Ising model on the lattice of coupled ladders, with J₁, J₁′, J₂, J₄, J₅ and J₆

The infinite lattice of coupled ladders has sites (0,0), (3,0), repeated with periods (0,3) and (7,0), with metric R² = x² + y². Each site has a spin σ = ±1, and H = Σ J σᵢσⱼ, counting each pair once, with couplings labelled by symmetry class.

class | R² | example | pairs per site
1 | 9 | (0,0) to (0,3) | 1
1′ | 9 | (0,0) to (3,0) | 1/2
2 | 16 | (−4,0) to (0,0) | 1/2
4 | 25 | (−4,0) to (0,3) | 1
5 | 36 | (0,0) to (0,6) | 1
6 | 45 | (0,0) to (3,6) | 1

Bound the ground-state energy per site, E₀, for (J₁, J₁′, J₂, J₄, J₅, J₆) = (5, −1, −1, −3, 5, −5), (4, −2, 3, −3, 3, 4), (3, 2, 1, 1, 1, −1) and (5, −4, −3, −1, 2, 3).

With spatial averages C = ⟨σᵢσⱼ⟩, the energy per site is E = J₁C₁ + (1/2)J₁′C₁′ + (1/2)J₂C₂ + J₄C₄ + J₅C₅ + J₆C₆. An inequality that holds in every state of a small cluster can be averaged over all the cluster's symmetry images. That makes it a linear constraint on these moments in any configuration, periodic or not. Below, a, b, c, … are the values on a cluster's sites, in order, and brackets give the classes of their pairs. Each step adds a constraint that the last optimum violates, and minimizes E again. The steps were picked from a wider search, with the final certificate known.

For (5, −1, −1, −3, 5, −5), E = 5C₁ − (1/2)C₁′ − (1/2)C₂ − 3C₄ + 5C₅ − 5C₆. Term by term, E ≥ −19 at the moments (C₁, C₁′, C₂, C₄, C₅, C₆) = (−1, 1, 1, 1, −1, 1).
On the straight row a (0,−3), b (0,0), c (0,3) [ab, bc in class 1; ac in 5], ⟨(a+b+c)²⟩ = 3 + 4C₁ + 2C₅ ≥ 1, as the sum is odd, so L₁ = 1 + 2C₁ + C₅ ≥ 0. It was −2 at the last optimum; now linear programming gives E ≥ −14 at (0, 1, 1, 1, −1, 1).
On the triangle a (0,−3), b (−4,0), c (0,3) [ab, bc in 4; ac in 5], (a−b+c)² ≥ 1 gives L₂ = 1 − 2C₄ + C₅ ≥ 0. It was −2; now E ≥ −11 at (0, 1, 1, 0, −1, 1).
On (0,0), (3,0), (0,6) [ab in 1′; ac in 5; bc in 6], (a−b+c)² ≥ 1 gives L₃ = 1 − C₁′ + C₅ − C₆ ≥ 0. It was −2; now E ≥ −10 at (0, −1, 1, 0, −1, 1).
The certificate is E + 10 = (5/2)L₁ + (3/2)L₂ + (1/2)L₃ + (1/2)(1 − C₂) + (1/2)(1 + C₅) + (9/2)(1 − C₆), in which no term is negative. From above, a search of periodic cells suggests σ = −1 only where 2x + y ≡ 0, 1 mod 4 (8-site cell). Per cell 4 of 8, 4 of 4, 0 of 4, 4 of 8, 8 of 8 and 0 of 8 pairs are antiparallel, which matches the optimum, so E₀ = −10.
Relative to the ordering energy (a uniformly random configuration’s energy minus this one’s), 10, the gap went 90%, 40%, 10%, 0, and dropping one constraint reopens it to 50% (L₁), 30% (L₂) or 10% (L₃). For general couplings the multipliers are J₁/2 on L₁, −J₄/2 on L₂, −J₁′/2 on L₃, −J₂/2 on (1 − C₂), (J₁′ + J₄ + 2J₅ − J₁)/2 on (1 + C₅) and (J₁′ − 2J₆)/2 on (1 − C₆). Varying J₂ alone, the proof holds for J₂ ≤ 0. Above 0 the structure is beaten by σ = −1 only where 4x + 7y ≡ 0, 5, 7, 26 mod 28 (8-site cell), with moments (0, −1, −1, 0, −1, 1).

For (4, −2, 3, −3, 3, 4), E = 4C₁ − C₁′ + (3/2)C₂ − 3C₄ + 3C₅ + 4C₆. With L₁ to L₃, E ≥ −21/2 at (−1, 1, −1, 1, 1, −1).
On the sites of L₃, (b+c−a)² ≥ 1 gives L₄ = 1 − C₁′ − C₅ + C₆ ≥ 0. It was −2; now E ≥ −19/2 at (0, 1, −1, 0, −1, −1).
The certificate is E + 19/2 = 2L₁ + (3/2)L₂ + (1/2)L₄ + (1/2)(1 − C₁′) + (3/2)(1 + C₂) + (7/2)(1 + C₆). Take σ = −1 only where 2x + 7y ≡ 0, 6, 7, 13 mod 28 (8-site cell). Per cell 4 of 8, 0 of 4, 4 of 4, 4 of 8, 8 of 8 and 8 of 8 pairs are antiparallel, which matches the optimum, so E₀ = −19/2.
Relative to the ordering energy, 19/2, the gap went 11%, 0, and dropping one constraint reopens it to 42% (L₁), 32% (L₂) or 11% (L₄). The simpler choice of σ = −1 only where 2x + 7y ≡ 0, 13 mod 14 (4-site cell) has moments (−1, −1, −1, 1, 1, −1), so the certificate's nonzero term is 1 − C₁′ = 2, and it lies (1/2)·2 = 1 above the lower bound.

For (3, 2, 1, 1, 1, −1), E = 3C₁ + C₁′ + (1/2)C₂ + C₄ + C₅ − C₆. With L₁ to L₄, E ≥ −11/2 at (−1, −1, −1, −1, 1, 1).
On the sites of L₃, (a+b−c)² ≥ 1 gives L₅ = 1 + C₁′ − C₅ − C₆ ≥ 0. It was −2; now E ≥ −9/2 at (0, −1, −1, −1, −1, 1).
On the sites of L₂, (a+b+c)² ≥ 1 gives L₆ = 1 + 2C₄ + C₅ ≥ 0. It was −2; now E ≥ −7/2 at (−1, −1, −1, −1, 1, −1).
The certificate is E + 7/2 = (3/2)L₁ + L₅ + (1/2)L₆ + (1/2)(1 + C₂). Take σ = −1 only where 4x + 7y ≡ 0, 5, 7, 26 mod 28 (8-site cell). Per cell 4 of 8, 4 of 4, 4 of 4, 4 of 8, 8 of 8 and 0 of 8 pairs are antiparallel, and the moments are (0, −1, −1, 0, −1, 1), so E₀ = −7/2.
Relative to the ordering energy, 7/2, the gap went 57%, 29%, 0, and dropping one constraint reopens it to 86% (L₁), 57% (L₅) or 29% (L₆). The simpler choice of σ = −1 only where y ≡ 0 mod 2 (4-site cell) has moments (−1, 1, 1, −1, 1, 1), so the certificate's nonzero term is 1 + C₂ = 2, and it lies (1/2)·2 = 1 above the lower bound.

For (5, −4, −3, −1, 2, 3), E = 5C₁ − 2C₁′ − (3/2)C₂ − C₄ + 2C₅ + 3C₆. With L₁ to L₆, E ≥ −17/2 at (0, 1, 1, 0, −1, −1).
The certificate is E + 17/2 = (5/2)L₁ + (1/2)L₂ + L₄ + (1 − C₁′) + (3/2)(1 − C₂) + 2(1 + C₆). Take σ = −1 only where y ≡ 0, 1 mod 4 (8-site cell). Per cell 4 of 8, 0 of 4, 0 of 4, 4 of 8, 8 of 8 and 8 of 8 pairs are antiparallel, which matches the optimum, so E₀ = −17/2.
Relative to the ordering energy, 17/2, dropping one constraint reopens the gap to 59% (L₁), 12% (L₂) or 24% (L₄). For general couplings the multipliers are J₁/2 on L₁, −J₄/2 on L₂, (J₁ − J₄ − 2J₅)/2 on L₄, (J₄ + 2J₅ − J₁ − J₁′)/2 on (1 − C₁′), −J₂/2 on (1 − C₂) and (J₄ + 2J₅ + 2J₆ − J₁)/2 on (1 + C₆). Varying J₅ alone, the proof holds for 1 ≤ J₅ ≤ 3.

The searches whose results were kept took under 0.01 s, with candidate clusters and inequalities already listed.